Li₃He¹⁰⁺ as a zigzag: a lower bound from the local energy, built term by term

An electron moves around these fixed nuclei, with positions (x, y, z) in bohr:
  1: charge 2 at (0.758, 0.261, 0)
  2: charge 3 at (0.383, −0.079, 0)
  3: charge 3 at (−0.117, 0.171, 0)
  4: charge 3 at (−0.492, −0.169, 0)
E is the ground-state energy. In atomic units, without the constant repulsion between the nuclei, H = −∇²/2 + V, where V is the sum over the nuclei of −(charge)/(distance from the nucleus). Write Δ for ∇².
A variational calculation with many Gaussians gives E ≈ −18.66 (computed). The task is to prove a lower bound without a basis set.

Terms that are alike share a coefficient, and are written as sums:
  Σ is over all the nuclei
  Σ_A is over nucleus 1
  Σ_B is over nucleus 2
  Σ_C is over nucleus 3
  Σ_D is over nucleus 4
  Σ_K is over the pair (1, 2), 0.51 apart
  Σ_L is over the pair (3, 4), 0.51 apart
  Σ_M is over the pair (2, 3), 0.56 apart
Inside a sum, a is the electron's distance from the first nucleus and b from the second. So |∇a| = 1 and Δa = 2/a, and c = ∇a·∇b is the cosine of the angle between the directions to the two nuclei. Also r² = x² + y² + z².

The local energy of φ = exp(−S) is
  W = Hφ/φ = V + ΔS/2 − |∇S|²/2.
For any state ψ, integration by parts gives ⟨ψ|H − W|ψ⟩ = ∫|∇ψ − ψ∇φ/φ|²/2 ≥ 0, so E ≥ inf W (Barta's inequality). Here S must be finite inside the region. It may have cusps, but no kink across a surface, which would add a delta function to W. W is concave in the coefficients of S, so optimizing them is a convex problem with one constraint for each configuration, and only a few constraints are active. Adding a multiple of f to S changes W at the rate Δf/2 − ∇S·∇f. It can raise the best bound by at most its coefficient times the sum of these rates, weighted by the active constraints' Lagrange multipliers. Limits are for ε → 0⁺. Where W diverges, the constraint is that its leading coefficient is not negative, and the rates are those of that coefficient. The rates use the printed coefficients. Multipliers and optimized values are only computed. The multipliers add up to 1, apart from those where W diverges, and negligible ones are left out. “Proved” means that W ≥ the bound was verified for all configurations by interval arithmetic on boxes, with 1/r as a coordinate far away, and with each pole bounded through its coefficient. Proved bounds are rounded down, and the gaps and their percentages come from the bounds and E as printed.

Start with S = α Σ_A(a) + β Σ_B(a) + γ Σ_C(a) + δ Σ_D(a), a product of orbitals on all the nuclei. W's poles at the nuclei must not be negative, so α ≥ 2, β ≥ 3, γ ≥ 3 and δ ≥ 3. But far away all the ∇a are parallel, so |∇S|² tends to at least 121, and the best bound is only −121/2. S needs each cusp only near its own nucleus.

Each new term comes from a scan of simple ones, with additive constants sized from the variational calculation. Every candidate in turn is added, with all the coefficients roughly optimized, and one is picked by how close its bound comes to the computed E, with a penalty for a long formula. The other candidates shown are sampled afterwards, favouring those that gain, but leaving out any that beat it or nearly tie. Pairs of the candidates shown are tried too, though some may be skipped. A pair is kept only if it looks clearly better than those tried that include the term picked and have no tiny coefficient. The search also tries dropping a term that it added earlier, or changing any additive constant in it. These tries are reported only when they are adopted.

Round 1. About 390 candidates are tried for a term ηf, including these:
  f = ln(0.2 Σ_A(exp(−3a)) + Σ_B(exp(−3a)) + Σ_C(exp(−3a)) + Σ_D(exp(−3a))).
  f = z²/(0.1 + r²)², Δf = 2/(0.1 + r²)² − 28z²/(0.1 + r²)³ + 24r²z²/(0.1 + r²)⁴.
  f = Σ_M((a − b)⁴), Δf = Σ_M(8(a − b)³/a − 8(a − b)³/b + 24(1 − c)(a − b)²).
  f = z²/(0.3 + r²)², Δf = 2/(0.3 + r²)² − 28z²/(0.3 + r²)³ + 24r²z²/(0.3 + r²)⁴.
With all the coefficients optimized again:
  f | best η | bound
  ln(0.2 Σ_A(exp(−3a)) + Σ_B(exp(−3a)) + Σ_C(exp(−3a)) + Σ_D(exp(−3a))) | −1.3 | −19.5
  z²/(0.1 + r²)² | no gain (meaning under about 1% of what is left to gain)
  Σ_M((a − b)⁴) | −3.6 | −33.3
  z²/(0.3 + r²)² | no gain
Keep ln(0.2 Σ_A(exp(−3a)) + Σ_B(exp(−3a)) + Σ_C(exp(−3a)) + Σ_D(exp(−3a))), so that S = α Σ_A(a) + β Σ_B(a) + γ Σ_C(a) + δ Σ_D(a) + η ln(0.2 Σ_A(exp(−3a)) + Σ_B(exp(−3a)) + Σ_C(exp(−3a)) + Σ_D(exp(−3a))).
With η = −1.28, δ = 0.5, γ = 0.44, β = 0.06 and α = 0.63, E ≥ −19.48 is proved, which leaves a gap of 0.82 to the computed E.
At the optimum, the active constraints are:
  (1) (−0.01, −0.06, 0.15), 0.30 from nucleus 3: multiplier 0.52
  (2) (−0.276, 0.276, 0), 0.19 from nucleus 3: multiplier 0.26
  (3) (0.91, 0.25, 0), 0.15 from nucleus 1: multiplier 0.19
  (4) (0.4, −0.15, 0), 0.073 from nucleus 2: multiplier 0.03

Round 2. About 370 candidates are tried for a term ζf, including these:
  f = Σ_L(ab/(a + b)), Δf = Σ_L(2a/(b(a + b)) + 2b/(a(a + b)) + 2c/(a + b) − 2a(2 + c)/(a + b)² − 2b(2 + c)/(a + b)² + 4ab(1 + c)/(a + b)³).
  f = Σ_K(ab/(a + b)), Δf = Σ_K(2a/(b(a + b)) + 2b/(a(a + b)) + 2c/(a + b) − 2a(2 + c)/(a + b)² − 2b(2 + c)/(a + b)² + 4ab(1 + c)/(a + b)³).
  f = ln(Σ_A(exp(−3a)) + Σ_B(exp(−3a)) + Σ_C(exp(−3a)) + 0.2 Σ_D(exp(−3a))).
  f = ln(Σ_A(exp(−3a)) + Σ_B(exp(−3a)) + Σ_C(exp(−3a)) + 0.1 Σ_D(exp(−3a))).
  f = ln(Σ_A(exp(−4a)) + Σ_B(exp(−4a)) + 10 Σ_C(exp(−4a)) + Σ_D(exp(−4a))).
With all the coefficients optimized again:
  f | rates at (1), (2), (3), (4) | weighted sum | best ζ | bound
  Σ_L(ab/(a + b)) | 0.11, −0.16, −2.3, −0.87 | −0.45 | −0.27 | −19.36
  Σ_K(ab/(a + b)) | 0.81, −1.3, 0.28, 6.3 | 0.33 | 0.30 | −19.41
  ln(Σ_A(exp(−3a)) + Σ_B(exp(−3a)) + Σ_C(exp(−3a)) + 0.2 Σ_D(exp(−3a))) | −1.1, −0.67, −0.54, −18 | −1.4 | −0.22 | −19.27
  ln(Σ_A(exp(−3a)) + Σ_B(exp(−3a)) + Σ_C(exp(−3a)) + 0.1 Σ_D(exp(−3a))) | −1.2, −0.88, −0.56, −18 | −1.5 | −0.17 | −19.28
  ln(Σ_A(exp(−4a)) + Σ_B(exp(−4a)) + 10 Σ_C(exp(−4a)) + Σ_D(exp(−4a))) | −2.7, −3.9, 1.2, −10 | −2.5 | −0.14 | −19.21
Keep ln(Σ_A(exp(−4a)) + Σ_B(exp(−4a)) + 10 Σ_C(exp(−4a)) + Σ_D(exp(−4a))), so that S = α Σ_A(a) + β Σ_B(a) + γ Σ_C(a) + δ Σ_D(a) + η ln(0.2 Σ_A(exp(−3a)) + Σ_B(exp(−3a)) + Σ_C(exp(−3a)) + Σ_D(exp(−3a))) + ζ ln(Σ_A(exp(−4a)) + Σ_B(exp(−4a)) + 10 Σ_C(exp(−4a)) + Σ_D(exp(−4a))).
With ζ = −0.14, η = −1.11, δ = 0.4, γ = 0.3, β = 0.28 and α = 0.37, E ≥ −19.23 is proved, which leaves a gap of 0.57.
At the optimum, the active constraints are:
  (1) (−0.28, 0.27, 0), 0.19 from nucleus 3: multiplier 0.34
  (2) (0.01, −0.09, 0.19), 0.35 from nucleus 3: multiplier 0.3
  (3) (0.42, 0.03, 0.22), 0.25 from nucleus 2: multiplier 0.27
  (4) (0.44, −0.21, 0), 0.14 from nucleus 2: multiplier 0.09

Round 3. About 350 candidates are tried for a term κf, including these:
  f = Σ_K(1/(a + b)), Δf = Σ_K(−2/(a(a + b)²) − 2/(b(a + b)²) + 4(1 + c)/(a + b)³).
  f = Σ_M((a − b)²/(a + b)²), Δf = Σ_M(4(a − b)/(a(a + b)²) − 4(a − b)/(b(a + b)²) + 4(1 − c)/(a + b)² − 4(a − b)²/(a(a + b)³) − 4(a − b)²/(b(a + b)³) + 12(1 + c)(a − b)²/(a + b)⁴).
  f = Σ_K(1/(a² + b²)), Δf = Σ_K(−12/(a² + b²)² + 8a²/(a² + b²)³ + 8b²/(a² + b²)³ + 16abc/(a² + b²)³).
  f = xy/(0.3 + r²)², Δf = 24r²xy/(0.3 + r²)⁴ − 28xy/(0.3 + r²)³.
With all the coefficients optimized again:
  f | rates at (1), (2), (3), (4) | weighted sum | best κ | bound
  Σ_K(1/(a + b)) | 2.1, 0.84, 0.39, 3.6 | 1.4 | 0.012 | −19.20
  Σ_M((a − b)²/(a + b)²) | 1.0, 4.0, 2.3, −0.67 | 2.1 | 0.014 | −19.18
  Σ_K(1/(a² + b²)) | 5.0, 4.2, −1.0, 20 | 4.5 | no gain
  xy/(0.3 + r²)² | 11, 0.54, −1.4, 8.3 | 4.3 | 0.041 | −19.09
Keep xy/(0.3 + r²)², so that S = α Σ_A(a) + β Σ_B(a) + γ Σ_C(a) + δ Σ_D(a) + η ln(0.2 Σ_A(exp(−3a)) + Σ_B(exp(−3a)) + Σ_C(exp(−3a)) + Σ_D(exp(−3a))) + ζ ln(Σ_A(exp(−4a)) + Σ_B(exp(−4a)) + 10 Σ_C(exp(−4a)) + Σ_D(exp(−4a))) + κxy/(0.3 + r²)².
With κ = 0.04, ζ = −0.13, η = −1.09, δ = 0.54, γ = 0.26, β = 0.27 and α = 0.52, E ≥ −19.11 is proved, which leaves a gap of 0.45.
At the optimum, the active constraints are:
  (1) (−0.08, −0.05, 0.23), 0.32 from nucleus 3: multiplier 0.36
  (2) (0.31, 0.13, 0.2), 0.30 from nucleus 2: multiplier 0.32
  (3) (−0.235, 0.276, 0), 0.16 from nucleus 3: multiplier 0.17
  (4) (−0.7, −0.2, 0), 0.21 from nucleus 4: multiplier 0.1
  (5) (0.42, −0.15, 0), 0.080 from nucleus 2: multiplier 0.05

Round 4. About 340 candidates are tried for a term νf, including these:
  f = Σ_D(a²/(1 + a)), Δf = Σ_D(6/(1 + a) − 6a/(1 + a)² + 2a²/(1 + a)³).
  f = Σ_D(√(0.1 + a²)), Δf = Σ_D(3/√(0.1 + a²) − a²/((0.1 + a²)√(0.1 + a²))).
  f = xy/(0.1 + r²), Δf = 8r²xy/(0.1 + r²)³ − 14xy/(0.1 + r²)².
  f = Σ_D(√(0.03 + a²)), Δf = Σ_D(3/√(0.03 + a²) − a²/((0.03 + a²)√(0.03 + a²))).
With all the coefficients optimized again:
  f | rates at (1), (2), (3), (4), (5) | weighted sum | best ν | bound
  Σ_D(a²/(1 + a)) | 0.87, −0.56, 0.49, 0.40, −0.85 | 0.21 | 0.37 | −19.03
  Σ_D(√(0.1 + a²)) | 1.1, −0.87, 0.53, 0.63, −1.2 | 0.21 | 0.39 | −19.02
  xy/(0.1 + r²) | −1.3, −3.9, 8.5, −1.7, 7.1 | −0.086 | −0.10 | −19.08
  Σ_D(√(0.03 + a²)) | 1.1, −0.95, 0.43, 0.35, −1.3 | 0.14 | 0.31 | −19.05
Keep Σ_D(√(0.1 + a²)), so that S = α Σ_A(a) + β Σ_B(a) + γ Σ_C(a) + δ Σ_D(a) + η ln(0.2 Σ_A(exp(−3a)) + Σ_B(exp(−3a)) + Σ_C(exp(−3a)) + Σ_D(exp(−3a))) + ζ ln(Σ_A(exp(−4a)) + Σ_B(exp(−4a)) + 10 Σ_C(exp(−4a)) + Σ_D(exp(−4a))) + κxy/(0.3 + r²)² + ν Σ_D(√(0.1 + a²)).
With ν = 0.4, κ = 0.055, ζ = −0.15, η = −1.08, δ = 0.25, γ = 0.16, β = 0.244 and α = 0.65, E ≥ −19.03 is proved, which leaves a gap of 0.37.
At the optimum, the active constraints are:
  (1) (0.3, 0.08, 0.29), 0.34 from nucleus 2: multiplier 0.47
  (2) (−0.09, −0.08, 0.23), 0.34 from nucleus 3: multiplier 0.32
  (3) (−0.21, 0.245, 0), 0.12 from nucleus 3: multiplier 0.14
  (4) (1.0216, 0.3431, 0), 0.28 from nucleus 1: multiplier 0.05
  (5) (−0.54, −0.18, 0), 0.049 from nucleus 4: multiplier 0.01
  (6) (0.38, −0.1, 0), 0.021 from nucleus 2: multiplier 0.01

Round 5. About 340 candidates are tried for a term τf, including these:
  f = x²y²/(0.3 + r²)², Δf = 2x²/(0.3 + r²)² + 2y²/(0.3 + r²)² − 44x²y²/(0.3 + r²)³ + 24r²x²y²/(0.3 + r²)⁴.
  f = x²y²/(0.03 + r²)², Δf = 2x²/(0.03 + r²)² + 2y²/(0.03 + r²)² − 44x²y²/(0.03 + r²)³ + 24r²x²y²/(0.03 + r²)⁴.
  f = Σ_M(ln(a + b)), Δf = Σ_M(2/(a(a + b)) + 2/(b(a + b)) − 2(1 + c)/(a + b)²).
  f = 1/(0.03 + r²), Δf = 8r²/(0.03 + r²)³ − 6/(0.03 + r²)².
With all the coefficients optimized again:
  f | rates at (1), (2), (3), (4), (5), (6) | weighted sum | best τ | bound
  x²y²/(0.3 + r²)² | 0.29, 0.074, −0.74, −0.27, −0.21, −0.042 | 0.040 | no gain
  x²y²/(0.03 + r²)² | 1.5, 0.71, −9.8, −0.098, −0.036, −0.99 | −0.45 | no gain
  Σ_M(ln(a + b)) | −2.5, −1.1, −0.73, −5.0, −5.5, 69 | −1.2 | −0.041 | −18.98
  1/(0.03 + r²) | 71, 140, 150, 8.9, 52, 47 | 100 | 0.000053 | −19.01
Keep Σ_M(ln(a + b)), so that S = α Σ_A(a) + β Σ_B(a) + γ Σ_C(a) + δ Σ_D(a) + η ln(0.2 Σ_A(exp(−3a)) + Σ_B(exp(−3a)) + Σ_C(exp(−3a)) + Σ_D(exp(−3a))) + ζ ln(Σ_A(exp(−4a)) + Σ_B(exp(−4a)) + 10 Σ_C(exp(−4a)) + Σ_D(exp(−4a))) + κxy/(0.3 + r²)² + ν Σ_D(√(0.1 + a²)) + τ Σ_M(ln(a + b)).
With τ = −0.04, ν = 0.3, κ = 0.038, ζ = −0.144, η = −1.09, δ = 0.27, γ = 0.25, β = 0.31 and α = 0.55, E ≥ −19 is proved, which leaves a gap of 0.34.

Round 6. About 310 candidates are tried for a term ξf, including these:
  f = ln(0.3 + r²), Δf = 6/(0.3 + r²) − 4r²/(0.3 + r²)².
  f = xy/(0.03 + r²), Δf = 8r²xy/(0.03 + r²)³ − 14xy/(0.03 + r²)².
  f = (x³ − 3xy²)/(0.3 + r²)³, Δf = −54x³/(0.3 + r²)⁴ + 162xy²/(0.3 + r²)⁴ + 48r²x³/(0.3 + r²)⁵ − 144r²xy²/(0.3 + r²)⁵.
  f = Σ_C(ln(0.3 + a)), Δf = Σ_C(2/(a(0.3 + a)) − 1/(0.3 + a)²).
  f = ln(Σ(1/(1 + a)⁴)), for which, with m for the sum, ∇m = Σ((−4/(1 + a)⁵)∇a), Δm = Σ(20/(1 + a)⁶ − 8/(a(1 + a)⁵)) and Δf = Δm/m − |∇m|²/m².
  f = Σ_L((a − b)³), Δf = Σ_L(−6a²/b + 30a + 6b²/a − 30b − 12ac + 12bc).
  f = y²/(0.1 + r²), Δf = 2/(0.1 + r²) − 14y²/(0.1 + r²)² + 8r²y²/(0.1 + r²)³.
With all the coefficients optimized again:
  f | best ξ | bound
  ln(0.3 + r²) | no gain
  xy/(0.03 + r²) | −0.0097 | −18.97
  (x³ − 3xy²)/(0.3 + r²)³ | −0.0050 | −18.95
  Σ_C(ln(0.3 + a)) | −0.028 | −18.97
  ln(Σ(1/(1 + a)⁴)) | 0.041 | −18.97
  Σ_L((a − b)³) | −0.13 | −18.93
  y²/(0.1 + r²) | no gain
Keep Σ_L((a − b)³), so that S = α Σ_A(a) + β Σ_B(a) + γ Σ_C(a) + δ Σ_D(a) + η ln(0.2 Σ_A(exp(−3a)) + Σ_B(exp(−3a)) + Σ_C(exp(−3a)) + Σ_D(exp(−3a))) + ζ ln(Σ_A(exp(−4a)) + Σ_B(exp(−4a)) + 10 Σ_C(exp(−4a)) + Σ_D(exp(−4a))) + κxy/(0.3 + r²)² + ν Σ_D(√(0.1 + a²)) + τ Σ_M(ln(a + b)) + ξ Σ_L((a − b)³).
With ξ = −0.12, τ = −0.054, ν = 0.3, κ = 0.02, ζ = −0.15, η = −1.08, δ = 0.17, γ = 0.325, β = 0.36 and α = 0.49, E ≥ −18.95 is proved, which leaves a gap of 0.29.

In all, S = 0.49 Σ_A(a) + 0.36 Σ_B(a) + 0.325 Σ_C(a) + 0.17 Σ_D(a) − 1.08 ln(0.2 Σ_A(exp(−3a)) + Σ_B(exp(−3a)) + Σ_C(exp(−3a)) + Σ_D(exp(−3a))) − 0.15 ln(Σ_A(exp(−4a)) + Σ_B(exp(−4a)) + 10 Σ_C(exp(−4a)) + Σ_D(exp(−4a))) + 0.02xy/(0.3 + r²)² + 0.3 Σ_D(√(0.1 + a²)) − 0.054 Σ_M(ln(a + b)) − 0.12 Σ_L((a − b)³)
gives E ≥ −18.95. The gap is 1.6% of the binding energy, −E.